Is Seidl's plan optimal for four electrons with a softened Coulomb repulsion?

On a continuous line, the unit cells from x = 0 to 10 have constant densities ρ = A 0.2, B 0.3, C 0.5, D 0.6, E 0.5, F 0.3, G 0.2, H 0.3, J 0.5, K 0.6. Pairs at distance d repel with w = 1/√(d² + 4). V is the least mean repulsion of any plan, a joint distribution of the 4 positions with density ρ.

Bounds on V are rounded outwards (lower ones down, upper ones up), and percentages come from the printed numbers. Numbers after “at least” are rounded down, and those after “within” up, as is the constant κ.

With ∫xρ = 21.3 and ∫x²ρ ≈ 146.33, the mean d² of a pair is at most (2/3)(146.33 − 453.69/4) ≈ 21.9, which would need a fixed centre of mass. As w is falling and convex in d², V ≥ 1.178.

The running totals of ρ are 0.2, 0.5, 1, 1.6, 2.1, 2.4, 2.6, 2.9, 3.4, 4. Seidl's plan puts particles where they reach t, t + 1, t + 2 and t + 3, for t uniform in (0, 1), moving linearly through
t | positions | repulsion, at the unrounded positions
0 | 0, 3, 4.8, 8.2 | 1.393
0.1 | 0.5, 3.17, 5, 8.4 | 1.426
0.2 | 1, 3.33, 5.33, 8.6 | 1.454
0.4 | 1.67, 3.67, 6, 9 | 1.473
0.5 | 2, 3.83, 6.5, 9.17 | 1.482
0.6 | 2.2, 4, 7, 9.33 | 1.477
0.9 | 2.8, 4.6, 8, 9.83 | 1.488
1 | 3, 4.8, 8.2, 10 | 1.493
Integrating over t gives V ≤ 1.466751. The plan would be optimal if w were convex in d, but w is concave below d ≈ 1.41. The tangent at d = 2.55 stays under w down to 0, and using it on that stretch makes w convex and gives V ≥ 1.459301. The two differ because neighbours come within 1.80.

A plan on cell centres becomes a continuous one, with the same distances, when all particles slide together across their cells. This one gives V ≤ 1.483:
probability | cells | d | repulsion, rounded
0.1 | ADEJ | 3, 4, 8, 1, 5, 4 | 0.277 + 0.224 + 0.121 + 0.447 + 0.186 + 0.224 = 1.479
0.1 | ADFJ | 3, 5, 8, 2, 5, 3 | 0.277 + 0.186 + 0.121 + 0.354 + 0.186 + 0.277 = 1.401
0.2 | BDFJ | 2, 4, 7, 2, 5, 3 | 0.354 + 0.224 + 0.137 + 0.354 + 0.186 + 0.277 = 1.532
0.1 | BDGK | 2, 5, 8, 3, 6, 3 | 0.354 + 0.186 + 0.121 + 0.277 + 0.158 + 0.277 = 1.373
0.1 | CDGK | 1, 4, 7, 3, 6, 3 | 0.447 + 0.224 + 0.137 + 0.277 + 0.158 + 0.277 = 1.520
0.3 | CEHK | 2, 5, 7, 3, 5, 2 | 0.354 + 0.186 + 0.137 + 0.277 + 0.186 + 0.354 = 1.494
0.1 | CEJK | 2, 6, 7, 4, 5, 1 | 0.354 + 0.158 + 0.137 + 0.224 + 0.186 + 0.447 = 1.506

For a lower bound, take any plan and round each coordinate up or down at random, independently and without bias, to a mesh of spacing h. That adds a variance of h²/6 on average, so if w″ ≤ κ the repulsion rises by at most κh²/6 for each pair, or κh² in all. Here w″ peaks at d² = 6, and κ = 0.0253 suffices. Whatever the plan, each cell's weight goes equally to its ends, giving node occupations m. So for any potential u on the nodes, the rounded plan costs at least the mesh bound, Σmu + min(repulsion − Σu), minimized over all their configurations. For h = 1, with an optimal u rounded:
x = 0, 1, 2, 3, 4, 5, 6, 7, 8, 9, 10: m = 0.1, 0.25, 0.4, 0.55, 0.55, 0.4, 0.25, 0.25, 0.4, 0.55, 0.3; u = 0, 0.13, 0.26, 0.405, 0.433, 0.42, 0.36, 0.322, 0.31, 0.212, 0.092
Rounded down, Σmu is 1.2041 and the minimum is 0.2655, with particles at 3, 4, 8 and 10.

Finer meshes, with upper bounds from sliding plans across cells of side h (the best of which stands for V in gap/V), give
h | nodes | mesh bound | κh², rounded up | V ≥ | V ≤ | gap/V | time
1 | 11 | 1.469 | 0.026 | 1.443 | 1.483 | 2.7% | 0.02 s
1/2 | 21 | 1.4664 | 0.0064 | 1.4600 | 1.4721 | 0.82% | 0.03 s
1/4 | 41 | 1.46701 | 0.00159 | 1.46542 | 1.46782 | 0.16% | 0.1 s
1/8 | 81 | 1.46672 | 0.00040 | 1.46632 | 1.46709 | 0.052% | 1 s
1/16 | 161 | 1.466765 | 0.000099 | 1.466666 | 1.466819 | 0.010% | 12 s

The best of these bounds are 1.466666 ≤ V ≤ 1.466751, so Seidl's plan is within 0.0058%, but not proved optimal. Changing the range in w = 1/√(d² + s), and taking the better of the mesh h = 1/8 and the bounds from Seidl's plan:
s | V ≥ | V ≤ | Seidl's plan | which is
0.25 | 1.7983 | 1.7984 | 1.7984 | optimal, as the tangent at d = 0.64 leaves w unchanged at all its distances
1 | 1.7068 | 1.7069 | 1.7069 | optimal, as the tangent at d = 1.28 leaves w unchanged at all its distances
9 | 1.24489 | 1.24519 | 1.24737 | too high by at least 0.17%
36 | 0.81817 | 0.81825 | 0.82386 | too high by at least 0.68%